A lower bound worked in full for OBCHO with C–O2 at 1.7 Å, (4e, 4o)

The model geometry is planar Cs, with these bond lengths in Å: B–O1 1.20; B–C 1.58; C–O2 1.20; C–H 1.11. Angles: O1–B–C 180°, O2–C–B 121°, H–C–B 118°. From there C–O2 is set to 1.7 Å, the pieces moving rigidly. H is the Coulomb Hamiltonian of 4 electrons in the 4 natural orbitals of a ¹A′ CASSCF/cc-pVDZ solution, with 12 inner orbitals (11 a′, 1 a″) kept full.

Orbitals (Cs labels; main atomic weights):
1 (a′): σ(C–O2); O2 2p 59%, C 2p 31%
2 (a″): π(C–O2); O2 2p 58%, C 2p 40%
3 (a″): π*(C–O2); C 2p 54%, O2 2p 42%
4 (a′): σ*(C–O2); O2 2p 39%, C 2p 38%

With E_pq = Σ_σ a†_pσ a_qσ, and leaving out the constant energy of the nuclei and inner orbitals, H = Σ h_pq E_pq + ½ Σ (pq|rs)(E_pq E_rs − δ_qr E_ps). The integrals below, rounded to whole millihartrees (mEh), define this finite model, whose lower bounds say nothing about the continuum. Those not related to them by permutation symmetry are zero.
h₁₁ = −2167, h₂₂ = −1874, h₃₃ = −1720, h₄₄ = −1747, h₁₄ = −193, h₂₃ = −287
(11|11) = 600, (22|22) = 486, (33|33) = 500, (44|44) = 643, (11|22) = 491, (11|33) = 484, (11|44) = 606, (22|33) = 484, (22|44) = 507, (33|44) = 514
(12|12) = 28, (13|13) = 19, (14|14) = 206, (23|23) = 203, (24|24) = 25, (34|34) = 31
(11|14) = 66, (11|23) = 88, (12|13) = 1, (12|34) = 27, (13|24) = 20, (13|34) = −3, (14|22) = 65, (14|23) = 167, (14|33) = 37, (14|44) = 53, (22|23) = 96, (23|33) = 58, (23|44) = 72, (24|34) = −2

Enclose its lowest singlet energy E by a trial state and a certificate short enough to check.

Energy bounds are rounded outwards (lower ones down, upper ones up), and floors on eigenvalues and the certificate's constant are rounded down. Gaps come from the printed energies.

The determinant Φ with occupations |2200⟩ has E₀ = 2h₁₁ + 2h₂₂ + (11|11) + (22|22) + 4(11|22) − 2(12|12) = −5088. These orthogonal functions have its spin:
E₃₂²Φ/2, with coupling to Φ (23|23) = 203, lies −2h₂₂ + 2h₃₃ − (22|22) + (33|33) − 4(11|22) + 4(11|33) + 2(12|12) − 2(13|13) = 312 above it
E₄₁²Φ/2, with coupling to Φ (14|14) = 206, lies −2h₁₁ + 2h₄₄ − (11|11) + (44|44) − 4(11|22) + 4(22|44) + 2(12|12) − 2(24|24) = 953 above it
E₃₂E₄₁Φ, with squared norm 4 and coupling to Φ −2(13|24) + 4(14|23) = 628
E₃₁²E₄₂²Φ/4, with coupling to Φ 0
On Φ and these, H − E₀ has the lower triangle [0; 203, 312; 206, 0, 953; 628, 614, 614, 4094; 0, 206, 203, 628, 1291]. The coefficients 1, −0.38, −0.16, −0.08, 0.11 give E ≤ −5088 − 191.7781/1.2077 ≤ −5246.79. Full CI, which is numerically exact, gives E ≤ −5255.117, so the correlation energy E₀ − E is 167.117 mEh.

On 4 electrons, H is a sum over pairs of K = (h + h′)/3 + v, where h and h′ act on the pair's two electrons and v is their repulsion. A singlet has on average 3 singlet and 3 triplet pairs. Each costs at least K's lowest eigenvalue for its spin (the D condition). The normalized pair 11 has 2×(−2167)/3 + 600 = −844.7, and 12 has (−2167 − 1874)/3 + 491 ± 28. Here are K's blocks, as rounded lower triangles, each with a floor on its eigenvalues that was proved by exact elimination.
Singlet 11, 14, 22, 23, 33, 44: [−844.7; 2.4, −492.7; 28.0, 0, −763.3; 1.4, 47.0, 0.5, −511.0; 19.0, −4.2, 203.0, −53.3, −646.7; 206.0, −16.0, 25.0, −2.8, 31.0, −521.7] ≥ −948.3
Singlet 12, 13, 24, 34: [−828.0; −6.7, −792.7; 0.7, 194.0, −675.0; 187.0, −30.3, −25.7, −610.7] ≥ −937.2
Triplet 12, 13, 24, 34: [−884.0; −8.7, −830.7; −0.7, −140.0, −725.0; −147.0, 24.3, −21.7, −672.7] ≥ −960.1
Triplet 14, 23: [−904.7; 7.0, −917.0] ≥ −920.2
So E ≥ −3×948.3 − 3×960.1 = −5725.2, a gap of 281% of the correlation energy.

Holes give the Q condition. The full shell has the Fock elements F₁₁ = −2167 + 600 + 2×491 − 28 + 2×484 − 19 + 2×606 − 206 = 1342, F₂₂ = −1874 + 486 + 2×491 − 28 + 2×484 − 203 + 2×507 − 25 = 1320, F₃₃ = −1720 + 500 + 2×484 − 19 + 2×484 − 203 + 2×514 − 31 = 1491, F₄₄ = −1747 + 643 + 2×606 − 206 + 2×507 − 25 + 2×514 − 31 = 1888, F₁₄ = 133 and F₂₃ = 188, and the energy tr(h + F) = −1467. Its 4 holes have −F for h and the same repulsion, and form 3 singlet and 3 triplet pairs.
Singlet 11, 14, 22, 23, 33, 44: [−294.7; 30.6, −264.7; 28.0, 0, −394.0; 1.4, 47.0, 47.1, −250.0; 19.0, −4.2, 203.0, −6.6, −494.0; 206.0, 12.3, 25.0, −2.8, 31.0, −615.7] ≥ −718.5
Singlet 12, 13, 24, 34: [−368.3; 26.3, −441.3; 20.7, 194.0, −537.3; 187.0, −10.3, 7.3, −581.3] ≥ −700.7
Triplet 12, 13, 24, 34: [−424.3; 24.3, −479.3; −20.7, −140.0, −587.3; −147.0, 4.3, 11.3, −643.3] ≥ −719.9
Triplet 14, 23: [−676.7; 7.0, −656.0] ≥ −678.9
So E ≥ −1467 − 3×718.5 − 3×719.9 = −5782.2, a gap of 315%.

Subtracting squares first does better. Let γ_pq = ⟨E_pq⟩ and Γ_pq,rs = Σ_στ ⟨a†_pσ a†_qτ a_sτ a_rσ⟩ = Γ_qp,sr = Γ_rs,pq in a real state, so that ⟨H⟩ = Σ h_pq γ_pq + ½ Σ (pr|qs) Γ_pq,rs. ‖B‖² is ⟨B†B⟩ summed over any spin components, P†_pq = a†_p↑a†_q↓ + a†_q↑a†_p↓ (one term if p = q), and T†_pq creates a normalized triplet pair.
s₁ = ‖E₁₄ + 0.95E₂₃ + 0.55E₃₂ + 0.35E₄₁‖² = 0.1225γ₁₁ + 0.3025γ₂₂ + 0.9025γ₃₃ + γ₄₄ + 1.1225Γ₁₄,₄₁ + 1.205Γ₂₃,₃₂ + 0.7Γ₁₁,₄₄ + 1.765Γ₁₂,₄₃ + 2.285Γ₁₃,₄₂ + 1.045Γ₂₂,₃₃
s₂ = ‖T†₁₄‖² = 3 − 1.5γ₁₁ − 1.5γ₄₄ + 0.5Γ₁₄,₁₄ − 0.5Γ₁₄,₄₁
s₃ = ‖P†₁₁ + 0.72P†₂₂ + 0.29P†₃₃ + 0.25P†₄₄‖² = 1.665 − γ₁₁ − 0.5184γ₂₂ − 0.0841γ₃₃ − 0.0625γ₄₄ + 0.5Γ₁₁,₁₁ + 0.2592Γ₂₂,₂₂ + 0.04205Γ₃₃,₃₃ + 0.03125Γ₄₄,₄₄ + 0.72Γ₁₁,₂₂ + 0.29Γ₁₁,₃₃ + 0.25Γ₁₁,₄₄ + 0.2088Γ₂₂,₃₃ + 0.18Γ₂₂,₄₄ + 0.0725Γ₃₃,₄₄
s₄ = ‖E₁₂ + 0.54E₄₃ + 0.41E₁₃‖² = γ₂₂ + 0.4597γ₃₃ + 0.82γ₂₃ + Γ₁₂,₂₁ + 0.1681Γ₁₃,₃₁ + 0.2916Γ₃₄,₄₃ + 0.82Γ₁₂,₃₁ + 1.08Γ₁₃,₂₄ + 0.4428Γ₁₃,₃₄
s₅ = ‖P†₂₃ + 0.57P†₂₂‖² = 2.3249 − 1.3249γ₂₂ − γ₃₃ − 1.14γ₂₃ + 0.16245Γ₂₂,₂₂ + Γ₂₃,₂₃ + Γ₂₃,₃₂ + 1.14Γ₂₂,₂₃
s₆ = ‖E₁₄ + 0.2E₃₂ + 0.2E₄₁ − 0.16E₃₃‖² = 0.04γ₁₁ + 0.04γ₂₂ + 0.0256γ₃₃ + γ₄₄ − 0.064γ₂₃ + 1.04Γ₁₄,₄₁ + 0.04Γ₂₃,₃₂ + 0.0256Γ₃₃,₃₃ + 0.4Γ₁₁,₄₄ + 0.4Γ₁₂,₄₃ + 0.08Γ₁₃,₄₂ − 0.384Γ₁₃,₄₃ − 0.064Γ₂₃,₃₃
s₇ = ‖P†₂₂ − 0.8P†₁₁ + 0.41P†₃₃ − 0.15P†₄₄‖² = 1.8306 − 0.64γ₁₁ − γ₂₂ − 0.1681γ₃₃ − 0.0225γ₄₄ + 0.32Γ₁₁,₁₁ + 0.5Γ₂₂,₂₂ + 0.08405Γ₃₃,₃₃ + 0.01125Γ₄₄,₄₄ − 0.8Γ₁₁,₂₂ − 0.328Γ₁₁,₃₃ + 0.12Γ₁₁,₄₄ + 0.41Γ₂₂,₃₃ − 0.15Γ₂₂,₄₄ − 0.0615Γ₃₃,₄₄
s₈ = ‖E₁₃ − 0.37E₁₂ − 0.07E₄₃‖² = 0.1369γ₂₂ + 1.0049γ₃₃ − 0.74γ₂₃ + 0.1369Γ₁₂,₂₁ + Γ₁₃,₃₁ + 0.0049Γ₃₄,₄₃ − 0.74Γ₁₂,₃₁ + 0.0518Γ₁₃,₂₄ − 0.14Γ₁₃,₃₄

In ⟨H⟩ − 141s₁ − 53.1s₂ − 61s₃ − 40.6s₄ − 26.4s₅ − 110s₆ − 27s₇ − 35.5s₈, these coefficients change:
constant: −3×53.1 − 1.665×61 − 2.3249×26.4 − 1.8306×27 ≥ −371.67
γ₁₁: −2167 − 0.1225×141 + 1.5×53.1 + 61 − 0.04×110 + 0.64×27 ≈ −2030.74
γ₂₂: −1874 − 0.3025×141 + 0.5184×61 − 40.6 + 1.3249×26.4 − 0.04×110 + 27 − 0.1369×35.5 ≈ −1872.91
γ₃₃: −1720 − 0.9025×141 + 0.0841×61 − 0.4597×40.6 + 26.4 − 0.0256×110 + 0.1681×27 − 1.0049×35.5 ≈ −1868.34
γ₄₄: −1747 − 141 + 1.5×53.1 + 0.0625×61 − 110 + 0.0225×27 = −1913.93
γ₂₃: −574 − 0.82×40.6 + 1.14×26.4 + 0.064×110 + 0.74×35.5 ≈ −543.89
Γ₁₁,₁₁: 300 − 0.5×61 − 0.32×27 = 260.86
Γ₁₂,₂₁: 28 − 40.6 − 0.1369×35.5 ≈ −17.46
Γ₁₃,₃₁: 19 − 0.1681×40.6 − 35.5 ≈ −23.32
Γ₁₄,₁₄: 606 − 0.5×53.1 = 579.45
Γ₁₄,₄₁: 206 − 1.1225×141 + 0.5×53.1 − 1.04×110 ≈ −40.12
Γ₂₂,₂₂: 243 − 0.2592×61 − 0.16245×26.4 − 0.5×27 ≈ 209.4
Γ₂₃,₂₃: 484 − 26.4 = 457.6
Γ₂₃,₃₂: 203 − 1.205×141 − 26.4 − 0.04×110 ≈ 2.3
Γ₃₃,₃₃: 250 − 0.04205×61 − 0.0256×110 − 0.08405×27 ≈ 242.35
Γ₃₄,₄₃: 31 − 0.2916×40.6 − 0.0049×35.5 ≈ 18.99
Γ₄₄,₄₄: 321.5 − 0.03125×61 − 0.01125×27 = 319.29
Γ₁₁,₂₂: 28 − 0.72×61 + 0.8×27 = 5.68
Γ₁₁,₃₃: 19 − 0.29×61 + 0.328×27 ≈ 10.17
Γ₁₁,₄₄: 206 − 0.7×141 − 0.25×61 − 0.4×110 − 0.12×27 = 44.81
Γ₁₂,₃₁: 2 − 0.82×40.6 + 0.74×35.5 ≈ −5.02
Γ₁₂,₄₃: 334 − 1.765×141 − 0.4×110 ≈ 41.14
Γ₁₃,₂₄: 54 − 1.08×40.6 − 0.0518×35.5 ≈ 8.31
Γ₁₃,₃₄: −6 − 0.4428×40.6 + 0.14×35.5 ≈ −19.01
Γ₁₃,₄₂: 334 − 2.285×141 − 0.08×110 ≈ 3.02
Γ₁₃,₄₃: 74 + 0.384×110 = 116.24
Γ₂₂,₂₃: 192 − 1.14×26.4 ≈ 161.9
Γ₂₂,₃₃: 203 − 1.045×141 − 0.2088×61 − 0.41×27 ≈ 31.85
Γ₂₂,₄₄: 25 − 0.18×61 + 0.15×27 = 18.07
Γ₂₃,₃₃: 116 + 0.064×110 = 123.04
Γ₃₃,₄₄: 31 − 0.0725×61 + 0.0615×27 ≈ 28.24
Sharing each, unrounded, among its equal moments gives new integrals, and a new K.
Singlet 11, 14, 22, 23, 33, 44: [−832.11; 2.36, −775.56; 5.68, 0, −829.81; 1.41, 47.00, −13.71, −787.19; 10.17, −4.24, 31.85, −41.19, −760.86; 44.81, −16.03, 18.07, −2.83, 28.24, −637.37] ≥ −842.66
Singlet 12, 13, 24, 34: [−827.68; −5.16, −839.02; 0.67, 5.66, −730.28; 40.57, −15.72, −20.65, −727.77] ≥ −842.62
Triplet 12, 13, 24, 34: [−792.76; −0.14, −792.37; −0.67, 2.65, −780.28; −0.57, −3.29, −16.65, −765.74] ≥ −793.16
Triplet 14, 23: [−695.32; 7.00, −791.78] ≥ −792.29
So E ≥ −371.67 − 3×842.66 − 3×793.16 = −5279.13, a gap of 14%, and with the short trial state −5279.13 ≤ E ≤ −5246.79.

What each square buys, with the weights optimized afresh each time:
square | E ≥ with those up to it | E ≥ with all but it
s₁ | −5420.4 | −5656
s₂ | −5347.1 | −5321.7
s₃ | −5325.9 | −5321.5
s₄ | −5312.5 | −5312.2
s₅ | −5304.9 | −5297.8
s₆ | −5295.1 | −5302.1
s₇ | −5292.1 | −5295.1
s₈ | −5278.7 | −5292.1

A semidefinite program over all squares of aa, a†a† and a†a (DQG) certifies −5263.42 (a gap of 5.0%, in 0.01 s). Adding T1 and T2′, the sums of two squares of cubic operators whose three-electron terms cancel, gives −5256.346 (a gap of 0.74%, in 0.04 s).